Raising a lower bound with dressed operators: two N–H σ bonds and one N–O σ bond of hydroxylamine with its N–H3 and N–H4 bonds stretched to 1.70 Å

Hydroxylamine (H₃NO, SMILES NO), with its N–H3 and N–H4 bonds stretched from 1.02 to 1.70 Å. Bond lengths in Å: N–O 1.43. We keep 6 electrons in 6 atom-centred combinations of RHF/cc-pVDZ orbitals, and freeze the other 12. They are 1 = sp(N→O), 2 = sp(O→N), 3 = sp(N→H3), 4 = s(H3), 5 = sp(N→H4), 6 = s(H4).

Let a_p and b_p remove an up and a down electron from orbital p, and E_pq = a_p†a_q + b_p†b_q. Then H = Σ h_pq E_pq + ½ Σ (pq|rs) (E_pq E_rs − δ_qr E_ps) is defined by these rounded integrals, with h_pq = h_qp and (pq|rs) = (qp|rs) = (rs|pq). Any others are set to zero. That can drop small repulsion integrals, apart from their mean field, which we add to h. With that and the rounding, this H is only a model of the active space. Energies are in millihartree.
h11 = −3034, h22 = −2559, h33 = −2880, h44 = −1825, h55 = −2880, h66 = −1825, h12 = −427, h13 = −114, h14 = −17, h15 = −114, h16 = −17, h23 = −48, h24 = −8, h25 = −48, h26 = −8, h34 = −91, h35 = −80, h36 = −20, h45 = −20, h46 = −11, h56 = −91
(11|11) = 883, (11|22) = 512, (11|33) = 695, (11|44) = 290, (11|55) = 695, (11|66) = 290, (22|22) = 974, (22|33) = 390, (22|44) = 227, (22|55) = 390, (22|66) = 227, (33|33) = 771, (33|44) = 350, (33|55) = 658, (33|66) = 287, (44|44) = 669, (44|55) = 287, (44|66) = 190, (55|55) = 771, (55|66) = 350, (66|66) = 669
(12|12) = 15, (13|13) = 58, (15|15) = 58, (34|34) = 8, (35|35) = 52, (56|56) = 8
(11|12) = 19, (11|13) = 21, (11|14) = 4, (11|15) = 21, (11|16) = 4, (11|23) = 5, (11|24) = −3, (11|25) = 5, (11|26) = −3, (11|34) = −24, (11|35) = −5, (11|36) = 6, (11|45) = 6, (11|56) = −24, (22|12) = 10, (22|13) = 18, (22|14) = 4, (22|15) = 18, (22|16) = 4, (22|23) = −11, (22|24) = −9, (22|25) = −11, (22|26) = −9, (22|34) = −9, (22|35) = −8, (22|36) = 5, (22|45) = 5, (22|56) = −9, (33|12) = −3, (33|13) = 26, (33|14) = 3, (33|16) = 5, (33|23) = 8, (33|25) = 6, (33|34) = −14, (33|35) = 17, (33|36) = 5, (33|45) = 3, (33|56) = −20, (44|13) = 11, (44|15) = −5, (44|23) = 4, (44|24) = 4, (44|35) = 9, (44|36) = 4, (44|45) = −5, (55|12) = −3, (55|14) = 5, (55|15) = 26, (55|16) = 3, (55|23) = 6, (55|25) = 8, (55|34) = −20, (55|35) = 17, (55|36) = 3, (55|45) = 5, (55|56) = −14, (66|13) = −5, (66|15) = 11, (66|25) = 4, (66|26) = 4, (66|35) = 9, (66|36) = −5, (66|45) = 4
(12|13) = 5, (12|15) = 5, (13|14) = −4, (13|15) = 3, (13|35) = 7, (15|16) = −4, (15|35) = 7

E₀ is the lowest energy of this finite-basis H for 6 electrons with total spin 0. ⟨H⟩ is linear in the moments γ_pq = ⟨E_pq⟩ and Γ(pq|rs) = ⟨E_pq E_rs⟩ − δ_qr γ_ps, the spin-free one- and two-electron reduced density matrices (RDMs). As H is real, we can take the state to be real, with γ_pq = γ_qp and Γ(pq|rs) = Γ(rs|pq) = Γ(qp|sr). Minimizing ⟨H⟩ over all values of the moments that meet a chosen set of necessary conditions is a semidefinite program, and gives a lower bound (the variational 2-RDM method, or bootstrap).

Our operators are the excitations E_pq, the triplet excitations M_pq = √6 b_p†a_q, the singlet pairs S_pq = b_q a_p + b_p a_q, the triplet pairs T_pq = √6 a_q a_p, the hole pairs S† and T†, and c_p = √2 a_p and c†. The square roots only clear fractions. Averaging a state over all directions of its spin leaves γ and Γ unchanged, so we always do so, for trial states too. Then γ and Γ determine the averages of our operators' products. Normal ordering gives
⟨S_pq†S_rs⟩ = Γ(pr|qs) + Γ(ps|qr)
⟨T_pq†T_rs⟩ = Γ(pr|qs) − Γ(ps|qr)
For holes, add 2δ_pq w_rs + 2δ_rs w_pq − δ_ps w_rq − δ_rq w_ps to each Γ(pq|rs), where w = δ − γ.

The N-representability conditions that we impose are:
- Sum rules, two for the number of electrons and one for the total spin: Σ γ_pp = 6, Σ_r Γ(pq|rr) = 5γ_pq and Σ_r Γ(pr|rq) = −γ_pq.
- Box bounds: 0 ≤ γ_pp ≤ 2, 0 ≤ Γ(pp|qq) ≤ 4, and any other γ is within ±1 and Γ within ±2.
- ⟨A†A⟩ ≥ 0 for each single operator A above.
- The square O†O has ⟨O†O⟩ ≥ 0 for every real combination O of the operators in a chosen basis, so that their moment matrix ⟨A†B⟩ is positive semidefinite. It has a block for each type of operator, and the constant 1 counts as type E. Complete blocks give the P (S, T), Q (S†, T†) and G (E, M) conditions.

This H is small enough to diagonalize, so we do that first. To make a trial state, we take the main kets of the exact lowest state, and optimize and round their amplitudes. This trial state, which we don't normalize, gives an upper bound. In its kets, pq creates the singlet pair a_p†b_q† + a_q†b_p†, and pp creates a_p†b_p†.
ψ = 50|12 34 56⟩ + 43|22 34 56⟩ + 32|11 34 56⟩ + 30|22 33 56⟩ + 30|22 34 55⟩ + 29|12 33 56⟩ + 29|12 34 55⟩ + 21|12 34 66⟩ + 21|12 44 56⟩ + 19|22 33 55⟩ + 18|11 33 56⟩ + 18|11 34 55⟩ + 18|12 33 66⟩ + 18|12 44 55⟩ + 17|11 34 66⟩ + 17|11 44 56⟩ + 17|12 33 55⟩ + 16|22 33 66⟩ + 16|22 34 66⟩ + 16|22 44 55⟩ + 16|22 44 56⟩ + 12|11 33 66⟩ + 12|11 44 55⟩ + 9|11 33 55⟩ + 7|11 44 66⟩ + 7|12 44 66⟩ + 5|12 35 46⟩ + 5|22 44 66⟩ − 5|24 33 56⟩ − 5|26 34 55⟩ − 4|12 33 46⟩ − 4|12 46 55⟩ − 4|22 33 46⟩ + 4|22 35 46⟩ − 4|22 46 55⟩ − 3|11 33 46⟩ + 3|11 35 46⟩ − 3|11 46 55⟩ + 3|13 24 56⟩ − 3|14 33 56⟩ + 3|15 26 34⟩ − 3|16 34 55⟩ − 3|24 33 55⟩ − 3|26 33 55⟩ − 2|12 33 45⟩ − 2|12 36 55⟩ − 2|22 33 45⟩ − 2|22 36 55⟩ + 2|23 44 56⟩ − 2|24 33 66⟩ + 2|25 34 66⟩ − 2|26 44 55⟩ + |12 36 44⟩ + |12 45 66⟩ + |13 44 56⟩ + |15 34 66⟩
Its energy is U ≈ −10240.567, and its correlation energy, counted from the determinant of its most occupied natural orbitals, is 138. The orbitals hold 0.87, 1.12, 1.08, 0.92, 1.08 and 0.92 electrons, each rounded separately. By the gap we mean U minus the lower bound, and by a gain or loss a rise or fall of the lower bound. We also solve with complete blocks beforehand, and use that bound and E₀ to judge our progress and decide when to stop.

We start with these operators in the basis:
Complete blocks: E, M
The bound is then −10270.8.

The solver's cost grows with the size of the moment matrix, so here we add dressed operators: fixed combinations of up to 6 terms, each of which takes only one row. To find candidates, we take the matrix that each block would have if it were complete, as 1 − θ times its value at the minimizer plus θ times its value in ψ. We search it for small submatrices with a negative eigenvalue, and round the lowest eigenvectors of the most promising. There are three ways to use each: imposing only its own square, adding it to the basis as one operator, so that it can mix with the others in its block, and adding each of its terms separately. Each way includes the one before. At each step we try each candidate as one operator, and keep the one that gains most. Afterwards we compare the three ways for the winner and a random sample of the others. Choices are made before rounding, and ties or very near ties are broken arbitrarily. Gains, losses and computed bounds follow from the rounded gaps, so a very small gain or loss shows as zero. Moments, matrix entries, weights and other diagnostics are each rounded from unrounded values, so they can disagree in the last digits, or show as zero when small. Numbers are computed in floating point unless they are called proved. Proved bounds are rounded outwards, and the windows between them come from the printed numbers, as do percentages. By the minimizer we mean the optimal moments, taken near their analytic centre if they aren't unique.

The dual solution is a certificate: it writes ⟨H⟩ as the bound plus nonnegative terms, such as weighted squares. A term's slack is its value in ψ, so the slacks add up to the gap and show where the bound, or ψ, falls short. In a tight certificate, an operator's square can therefore have a large weight only if the operator nearly annihilates ψ. A certificate's split into squares isn't unique, so squares that we quote in different places can come from different splits.

Step 1. The gap is 30.2. We try 15 candidates, and show 5.
Slack in each block or other part of the certificate, leaving out any that rounds to zero: E 18.2, M 12.0.
Terms with most slack, taking at most one from each block: the square of E35 + E53 + 0.5 E13 + 0.5 E15 + … with weight 25 has 5; the square of M21 − 0.71 M22 − 0.7 M33 − 0.7 M55 + … with weight 10 has 2.2.
The off-diagonal moments that lower the minimizer's energy most, relative to ψ, are Γ(35|35) = −0.23 (0.00 in ψ; coefficient 52 in ⟨H⟩, counting every term with this moment), Γ(13|13) = −0.13 (0.00 in ψ; coefficient 58 in ⟨H⟩), Γ(15|15) = −0.13 (0.00 in ψ; coefficient 58 in ⟨H⟩) and γ13 = 0.060 (0.033 in ψ; coefficient −228 in ⟨H⟩).
The minimizer has Γ(35|35) = −0.23 (0.00 in ψ; coefficient 52 in ⟨H⟩). For A = S55†, B = S33† and C = S56†,
⟨A†A⟩ = 4 − 4γ55 + 2Γ(55|55) = 0.33
⟨A†B⟩ = 2Γ(35|35) = −0.46, ⟨B†B⟩ = 4 − 4γ33 + 2Γ(33|33) = 0.33
⟨A†C⟩ = −2γ56 + 2Γ(55|56) = −0.69, ⟨B†C⟩ = 2Γ(35|36) = 0.04, ⟨C†C⟩ = 2 − γ55 − γ66 + Γ(55|66) + Γ(56|65) = 1.50
So O = A + 0.7B + 0.4C has ⟨O†O⟩ = −0.44, against 0.21 in ψ.
θ | O | ⟨O†O⟩ | in ψ | gain from its square | as one operator | as separate terms
0.7 | S44 + S66 − 0.8 S34 − 0.8 S56 + 0.6 S33 + 0.6 S55 | −1.5 | 0.05 | 3.4 | 3.4 | 4.6
0 | S55† + 0.8 S33† + 0.5 S22† + 0.3 S56† | −0.75 | 0.44 | 4.6 | 4.6 | 5.8
0 | S55† + 0.7 S33† + 0.4 S56† | −0.44 | 0.21 | 2.8 | 2.8 | 3.3
0 | T12† + 0.5 T34† + 0.5 T56† − 0.1 T23† − 0.1 T25† | −0.036 | 0.018 | 0.3 | 0.3 | 0.4
0 | T12† + 0.8 T34† + 0.8 T56† − 0.1 T23† | −0.035 | 0.043 | 0.0 | 0.0 | 0.1
We keep S55† + 0.8 S33† + 0.5 S22† + 0.3 S56†. To see why S55† and S56† go together, note that S55†|12 34 66⟩ = −S56†|12 34 56⟩. These kets have amplitudes 21 and 50 in ψ, so they cancel in S55† + 0.42 S56†. Its square averages to 0.024 in ψ, against 0.35 for S55† alone.

Step 2. The gap is 25.55. We try 18 candidates, and show 4.
θ | O | ⟨O†O⟩ | in ψ | gain from its square | as one operator | as separate terms
0 | S11 + 0.9 S33 + 0.9 S55 − 0.5 S12 − 0.5 S56 − 0.4 S34 | −0.57 | 0.19 | 2.96 | 2.96 | 3.22
0 | S44† + S66† + 0.6 S34† + 0.5 S22† + 0.5 S56† | −0.43 | 0.21 | 0.60 | 1.20 | 3.05
0 | T34 + T56 + 0.6 T12 − 0.3 T36 + 0.3 T45 | −0.15 | 0.062 | 0.46 | 0.46 | 0.51
0.7 | T34 + T56 + 0.9 T12 − 0.1 T14 − 0.1 T16 | −0.15 | 0.044 | 0.42 | 0.42 | 0.44
We keep S11 + 0.9 S33 + 0.9 S55 − 0.5 S12 − 0.5 S56 − 0.4 S34. The operator S12 − 1.1 S11 takes an electron from the antibonding combination of sp(O→N) and sp(N→O), φ2 − 1.1φ1 (where φ_p is orbital p), which holds only 0.03 electrons. So its square averages to only 0.081 in ψ, against 1.2 for S12 alone.

Step 3. The gap is 22.59. We try 15 candidates, and show 5.
Terms with most slack: the square of E35 + 0.93 E53 + 0.89 E15 − 0.92 + … with weight 11 has 2.4; the square of S11 + 0.9 S33 + 0.9 S55 − 0.5 S12 + … with weight 11 has 2.1; the square of M44 + 0.99 M66 + 0.86 M33 + 0.83 M55 + … with weight 37 has 1.3.
The minimizer has Γ(36|45) = 0.11 (0.00 in ψ; coefficient 0 in ⟨H⟩) and Γ(16|25) = 0.09 (0.00 in ψ; coefficient 0 in ⟨H⟩). For A = T34†, B = T56† and C = T12†,
⟨A†A⟩ = 6 − 3γ33 − 3γ44 + Γ(33|44) − Γ(34|43) = 0.04
⟨A†B⟩ = Γ(35|46) − Γ(36|45) = −0.059, ⟨B†B⟩ = 6 − 3γ55 − 3γ66 + Γ(55|66) − Γ(56|65) = 0.04
⟨A†C⟩ = Γ(13|24) − Γ(14|23) = −0.026, ⟨B†C⟩ = Γ(15|26) − Γ(16|25) = −0.026, ⟨C†C⟩ = 6 − 3γ11 − 3γ22 + Γ(11|22) − Γ(12|21) = 0.02
So O = A + B + 0.8C has ⟨O†O⟩ = −0.11, against 0.055 in ψ.
θ | O | ⟨O†O⟩ | in ψ | gain from its square | as one operator | as separate terms
0.7 | S44 + S66 − 0.5 S34 − 0.5 S56 | −0.27 | 0.025 | 0.48 | 0.53 | 0.80
0.7 | S33† + S55† + 0.5 S34† + 0.5 S56† + 0.3 S35† | −0.31 | 0.028 | 1.84 | 2.37 | 3.04
0 | T34 + T56 + 0.7 T12 − 0.2 T36 + 0.2 T45 | −0.14 | 0.052 | 0.69 | 0.69 | 0.88
0 | T12† + 0.9 T34† + 0.8 T56† − 0.1 T23† − 0.1 T25† | −0.12 | 0.035 | 0.86 | 0.86 | 1.24
0 | T34† + T56† + 0.8 T12† | −0.11 | 0.055 | 0.50 | 0.50 | 0.61
We keep S33† + S55† + 0.5 S34† + 0.5 S56† + 0.3 S35†. Note that S33†|12 44 56⟩ = −S34†|12 34 56⟩. These kets have amplitudes 21 and 50 in ψ, so they cancel in S33† + 0.42 S34†. Its square averages to 0.024 in ψ, against 0.35 for S33† alone.

Step 4. The gap is 20.22. We try 15 candidates, and show 6.
Off the diagonal, the energy is lowered most by γ35 = 0.12 (0.06 in ψ; coefficient −160 in ⟨H⟩), γ15 = 0.061 (0.033 in ψ; coefficient −228 in ⟨H⟩) and γ13 = 0.061 (0.033 in ψ; coefficient −228 in ⟨H⟩).
The minimizer has γ11 = 0.888 (0.875 in ψ) and γ15 = 0.061 (0.033 in ψ; coefficient −228 in ⟨H⟩). For A = T12†, B = T23† and C = T25†,
⟨A†A⟩ = 6 − 3γ11 − 3γ22 + Γ(11|22) − Γ(12|21) = 0.022
⟨A†B⟩ = 3γ13 + Γ(12|23) − Γ(13|22) = 0.134, ⟨B†B⟩ = 6 − 3γ22 − 3γ33 + Γ(22|33) − Γ(23|32) = 1.20
⟨A†C⟩ = 3γ15 + Γ(12|25) − Γ(15|22) = 0.135, ⟨B†C⟩ = −3γ35 + Γ(22|35) − Γ(23|52) = −0.16, ⟨C†C⟩ = 6 − 3γ22 − 3γ55 + Γ(22|55) − Γ(25|52) = 1.21
So O = A − 0.1B − 0.1C has ⟨O†O⟩ = −0.011, against 0.0086 in ψ.
θ | O | ⟨O†O⟩ | in ψ | gain from its square | as one operator | as separate terms
0 | S44 + S66 + 0.9 S22 − 0.7 S12 − 0.4 S34 − 0.4 S56 | −0.32 | 0.068 | 0.34 | 0.39 | 0.90
0.7 | S44 + S66 + 0.9 S22 − 0.8 S12 − 0.4 S34 − 0.4 S56 | −0.31 | 0.048 | 0.31 | 0.38 | 0.90
0 | S12† + 0.9 S55† + 0.8 S22† + 0.7 S11† + 0.4 S33† + 0.3 S56† | −0.29 | 0.16 | 0.94 | 1.57 | 1.95
0.7 | S12† + 0.9 S22† + 0.7 S55† + 0.6 S56† + 0.5 S11† + 0.5 S66† | −0.23 | 0.024 | 0.65 | 1.39 | 2.07
0.7 | T12† + 0.5 T34† + 0.4 T56† − 0.1 T23† − 0.1 T25† | −0.055 | 0.016 | 0.77 | 0.77 | 1.01
0 | T12† − 0.1 T23† − 0.1 T25† | −0.011 | 0.0086 | 0.27 | 0.27 | 0.37
We keep S12† + 0.9 S55† + 0.8 S22† + 0.7 S11† + 0.4 S33† + 0.3 S56†. The operator S11† + 1.1 S12† puts an electron into the bonding combination of sp(N→O) and sp(O→N), φ1 + 1.1φ2, which already holds 1.96 electrons. So its square averages to only 0.064 in ψ, against 1.1 for S11† alone.

Step 5. The gap is 18.65. We try 14 candidates, and show 5.
θ | O | ⟨O†O⟩ | in ψ | gain from its square | as one operator | as separate terms
0 | S44 + S66 + 0.9 S11 − 0.5 S12 − 0.4 S34 − 0.3 S56 | −0.27 | 0.10 | 0.19 | 0.33 | 0.78
0 | S44† + S66† + 0.6 S34† + 0.6 S56† + 0.4 S22† | −0.16 | 0.13 | 0.12 | 0.30 | 0.61
0.7 | S12† + S22† + 0.9 S44† + 0.55 S34† + 0.4 S11† | −0.13 | 0.021 | 0.11 | 0.13 | 0.44
0.7 | T12 + T56 + 0.7 T34 − 0.15 T36 − 0.1 T16 + 0.1 T45 | −0.10 | 0.034 | 0.40 | 0.40 | 0.52
0.7 | T12† + 0.5 T34† + 0.5 T56† − 0.1 T23† − 0.1 T25† | −0.060 | 0.018 | 0.93 | 0.93 | 1.16
We keep T12† + 0.5 T34† + 0.5 T56† − 0.1 T23† − 0.1 T25†. Note that T12†|26 34 55⟩ = −T25†|12 34 56⟩. These kets have amplitudes −5 and 50 in ψ, so they cancel in T12† − 0.1 T25†. Its square averages to 0.019 in ψ, against 0.027 for T12† alone.

Step 6. The gap is 17.72. We try 15 candidates, and show 4.
θ | O | ⟨O†O⟩ | in ψ | gain from its square | as one operator | as separate terms
0.7 | S11 + 0.9 S66 + 0.8 S44 − 0.7 S12 − 0.4 S34 − 0.4 S56 | −0.26 | 0.024 | 0.22 | 0.86 | 1.37
0 | S12 − 0.8 S11 − 0.5 S22 − 0.4 S44 − 0.4 S66 | −0.12 | 0.11 | 0.14 | 0.53 | 0.75
0 | S22† + 0.9 S44† + 0.8 S66† + 0.5 S12† + 0.5 S34† + 0.5 S56† | −0.17 | 0.080 | 0.12 | 0.34 | 0.59
0.7 | S12† + 0.9 S22† + 0.9 S44† + 0.6 S34† + 0.4 S11† | −0.10 | 0.013 | 0.05 | 0.12 | 0.38
We keep S11 + 0.9 S66 + 0.8 S44 − 0.7 S12 − 0.4 S34 − 0.4 S56. The operator S11 − 0.9 S12 takes an electron from the antibonding combination of sp(N→O) and sp(O→N), φ1 − 0.9φ2, which holds only 0.03 electrons. So its square averages to only 0.062 in ψ, against 0.56 for S11 alone.

Step 7. The gap is 16.86. We try 13 candidates, and show 5.
Slack by part: E 10.9, M 3.9, S 1.2, S† 0.3, T† 0.6.
Terms with most slack: the square of E11 + 0.92 E22 − 0.47 E15 − 1.36 + … with weight 74 has 2.2; the square of M55 + 0.99 M66 + 0.98 M44 + 0.98 M33 + … with weight 73 has 1.2; the square of S11 + 0.69 S33 + 0.69 S55 − 0.55 S12 + … with weight 11 has 1.2.
The minimizer has Γ(45|46) = −0.04 (0.00 in ψ; coefficient 0 in ⟨H⟩) and Γ(46|46) = 0.008 (0.000 in ψ; coefficient 0 in ⟨H⟩). For A = S44, B = S66, C = S34 and D = S56,
⟨A†A⟩ = 2Γ(44|44) = 0.338
⟨A†B⟩ = 2Γ(46|46) = 0.016, ⟨B†B⟩ = 2Γ(66|66) = 0.335
⟨A†C⟩ = 2Γ(34|44) = 0.702, ⟨B†C⟩ = 2Γ(36|46) = −0.021, ⟨C†C⟩ = Γ(33|44) + Γ(34|43) = 1.48
⟨A†D⟩ = 2Γ(45|46) = −0.073, ⟨B†D⟩ = 2Γ(56|66) = 0.703, ⟨C†D⟩ = Γ(35|46) + Γ(36|45) = −0.06, ⟨D†D⟩ = Γ(55|66) + Γ(56|65) = 1.48
So O = A − B − 0.5C + 0.5D has ⟨O†O⟩ = −0.088, against 0.024 in ψ.
θ | O | ⟨O†O⟩ | in ψ | gain from its square | as one operator | as separate terms
0 | S44 − S66 − 0.5 S34 + 0.5 S56 | −0.088 | 0.024 | 0.04 | 0.05 | 0.44
0.7 | S11 − 0.7 S12 − 0.44 S66 + 0.36 S33 + 0.33 S55 − 0.23 S34 | −0.065 | 0.022 | 0.11 | 0.28 | 0.51
0 | S44† + 0.9 S22† + 0.9 S66† + 0.6 S12† + 0.6 S34† + 0.6 S56† | −0.24 | 0.034 | 0.21 | 0.23 | 0.55
0 | T56 − 0.9 T34 − 0.2 T46 + 0.1 T14 − 0.1 T16 | −0.030 | 0.043 | 0.03 | 0.03 | 0.04
0 | T12† + T56† − 0.7 T34† − 0.2 T23† + 0.2 T36† + 0.1 T15† | −0.029 | 0.064 | 0.02 | 0.04 | 0.26
We keep S11 − 0.7 S12 − 0.44 S66 + 0.36 S33 + 0.33 S55 − 0.23 S34. Note that S33|12 33 56⟩ = S34|12 34 56⟩. These kets have amplitudes 29 and 50 in ψ, so they cancel in S33 − 0.58 S34. Its square averages to 0.046 in ψ, against 0.68 for S33 alone.

Step 8. The gap is 16.58. We try 12 candidates, and show 6.
The minimizer has Γ(14|24) = −0.023 (0.000 in ψ; coefficient 0 in ⟨H⟩) and Γ(13|13) = −0.023 (0.000 in ψ; coefficient 58 in ⟨H⟩). For A = S11, B = S44, C = S12 and D = S33,
⟨A†A⟩ = 2Γ(11|11) = 0.549
⟨A†B⟩ = 2Γ(14|14) = 0.011, ⟨B†B⟩ = 2Γ(44|44) = 0.337
⟨A†C⟩ = 2Γ(11|12) = 0.801, ⟨B†C⟩ = 2Γ(14|24) = −0.046, ⟨C†C⟩ = Γ(11|22) + Γ(12|21) = 1.22
⟨A†D⟩ = 2Γ(13|13) = −0.046, ⟨B†D⟩ = 2Γ(34|34) = 0.453, ⟨C†D⟩ = 2Γ(13|23) = −0.005, ⟨D†D⟩ = 2Γ(33|33) = 0.69
So O = A − 0.9B − 0.7C + 0.6D has ⟨O†O⟩ = −0.071, against 0.037 in ψ.
θ | O | ⟨O†O⟩ | in ψ | gain from its square | as one operator | as separate terms
0 | S11 + S66 − 0.9 S44 + 0.7 S33 − 0.6 S12 − 0.5 S56 | −0.19 | 0.064 | 0.10 | 0.12 | 0.23
0 | S11 − 0.9 S44 − 0.7 S12 + 0.6 S33 | −0.071 | 0.037 | 0.04 | 0.11 | 0.21
0 | S44 − 0.8 S11 + 0.5 S12 − 0.5 S34 | −0.059 | 0.018 | 0.07 | 0.09 | 0.23
0 | S44† + S66† + 0.8 S22† + 0.6 S34† + 0.6 S56† + 0.5 S12† | −0.26 | 0.044 | 0.24 | 0.25 | 0.52
0.7 | S44† + S66† + 0.8 S22† + 0.7 S34† + 0.6 S56† + 0.56 S12† | −0.26 | 0.037 | 0.22 | 0.25 | 0.52
0 | T56 − 0.8 T34 − 0.2 T46 + 0.1 T14 − 0.1 T16 | −0.012 | 0.042 | 0.01 | 0.01 | 0.01
We keep S44† + S66† + 0.8 S22† + 0.6 S34† + 0.6 S56† + 0.5 S12†. The operator S12† + 1.1 S22† puts an electron into the bonding combination of sp(N→O) and sp(O→N), φ1 + 1.1φ2, which already holds 1.96 electrons. So its square averages to only 0.084 in ψ, against 1.2 for S12† alone.

Step 9. The gap is 16.33. We try 14 candidates, and show 6.
The minimizer has Γ(23|23) = −0.024 (0.000 in ψ; coefficient 0 in ⟨H⟩) and Γ(22|22) = 0.492 (0.517 in ψ). For A = S22†, B = S33†, C = S12† and D = S34†,
⟨A†A⟩ = 4 − 4γ22 + 2Γ(22|22) = 0.541
⟨A†B⟩ = 2Γ(23|23) = −0.048, ⟨B†B⟩ = 4 − 4γ33 + 2Γ(33|33) = 0.366
⟨A†C⟩ = −2γ12 + 2Γ(12|22) = −0.811, ⟨B†C⟩ = 2Γ(13|23) = 0.003, ⟨C†C⟩ = 2 − γ11 − γ22 + Γ(11|22) + Γ(12|21) = 1.225
⟨A†D⟩ = 2Γ(23|24) = −0.003, ⟨B†D⟩ = −2γ34 + 2Γ(33|34) = −0.696, ⟨C†D⟩ = Γ(13|24) + Γ(14|23) = 0.034, ⟨D†D⟩ = 2 − γ33 − γ44 + Γ(33|44) + Γ(34|43) = 1.48
So O = A + 0.7B + 0.6C + 0.3D has ⟨O†O⟩ = −0.025, against 0.027 in ψ.
θ | O | ⟨O†O⟩ | in ψ | gain from its square | as one operator | as separate terms
0 | S11 − 0.9 S44 − 0.7 S12 + 0.6 S33 | −0.090 | 0.037 | 0.08 | 0.15 | 0.22
0.7 | S11 − S44 − 0.7 S12 + 0.4 S34 + 0.1 S33 | −0.093 | 0.019 | 0.10 | 0.16 | 0.24
0 | S44 − 0.8 S11 + 0.5 S12 − 0.5 S34 + 0.2 S15 | −0.084 | 0.034 | 0.13 | 0.19 | 0.31
0 | S33† + 0.9 S26† + 0.8 S15† + 0.8 S25† + 0.7 S16† + 0.4 S34† | −0.094 | 0.047 | 0.05 | 0.24 | 0.34
0 | S22† + 0.7 S33† + 0.6 S12† + 0.3 S34† | −0.025 | 0.027 | 0.02 | 0.11 | 0.19
0.7 | S22† + 0.95 S12† + 0.5 S33† + 0.5 S34† + 0.4 S44† + 0.3 S11† | −0.044 | 0.0078 | 0.04 | 0.09 | 0.29
We keep S33† + 0.9 S26† + 0.8 S15† + 0.8 S25† + 0.7 S16† + 0.4 S34†. The operator S16† + 1.1 S26† puts an electron into the bonding combination of sp(N→O) and sp(O→N), φ1 + 1.1φ2, which already holds 1.96 electrons. So its square averages to only 0.059 in ψ, against 0.66 for S16† alone.

With 9 dressed operators, the bound is −10256.66 and the gap is 16.09. We stop here, because the gap meets our target of 16.15. We did try 13 more candidates, which would have gained up to 0.18, but we leave them out. The operators' squares alone would leave a gap of 18.21, and their separate terms (27 operators) would leave 15.32.
For comparison, a greedy search with up to 9 plain operators, which also adds many operators at once and prunes them, picks these, with the gap after each: S22†, S33†, S55† and S56† → 24.38; S12† → 22.98; S35† → 21.82; S34† → 20.91; S11† → 20.33. It takes one more step, to a gap of 20.14 with 9 operators added in all, but we undo it because it gains less per operator than this search's threshold for a last step, about 1.1% of the gap. For the dressed operators the threshold was 0.5%, so the comparison isn't on equal terms.

Completing every block, which gives all of P, Q and G, would leave a gap of 13.48. Adding the T1 and T2 conditions as well, ⟨O†O + OO†⟩ ≥ 0 for every cubic O, would leave 5.79.

The sum-of-squares certificate for the conditions that we chose, rounded to rational numbers and verified in exact arithmetic, proves E₀ ≥ −10256.66. These are some of its main squares:
weight | operator | slack
672 | E11 + 0.59 E55 + 0.58 E22 − 3.05 + … | 1.3
438 | E22 − 0.43 E21 + 0.35 E12 − 1.46 + … | 0.9
385 | E66 + 0.37 E55 + 0.21 E56 − 1.52 + … | 1.1
163 | E33 + 0.62 E55 − 0.29 E34 − 1.52 + … | 1.4
90 | M33 + 0.85 M55 + 0.85 M44 + 0.83 M66 + … | 1.1
24 | M22 − 0.9 M21 + 0.49 M12 + 0.45 M34 + … | 0.6

With the trial state, we have proved −10256.66 ≤ E₀ ≤ −10240.56, a window of 16.10, or 12% of ψ's correlation energy. Our earlier diagonalization gave E₀ ≈ −10245.96, so the lower bound is off by 10.70 and the upper by 5.40.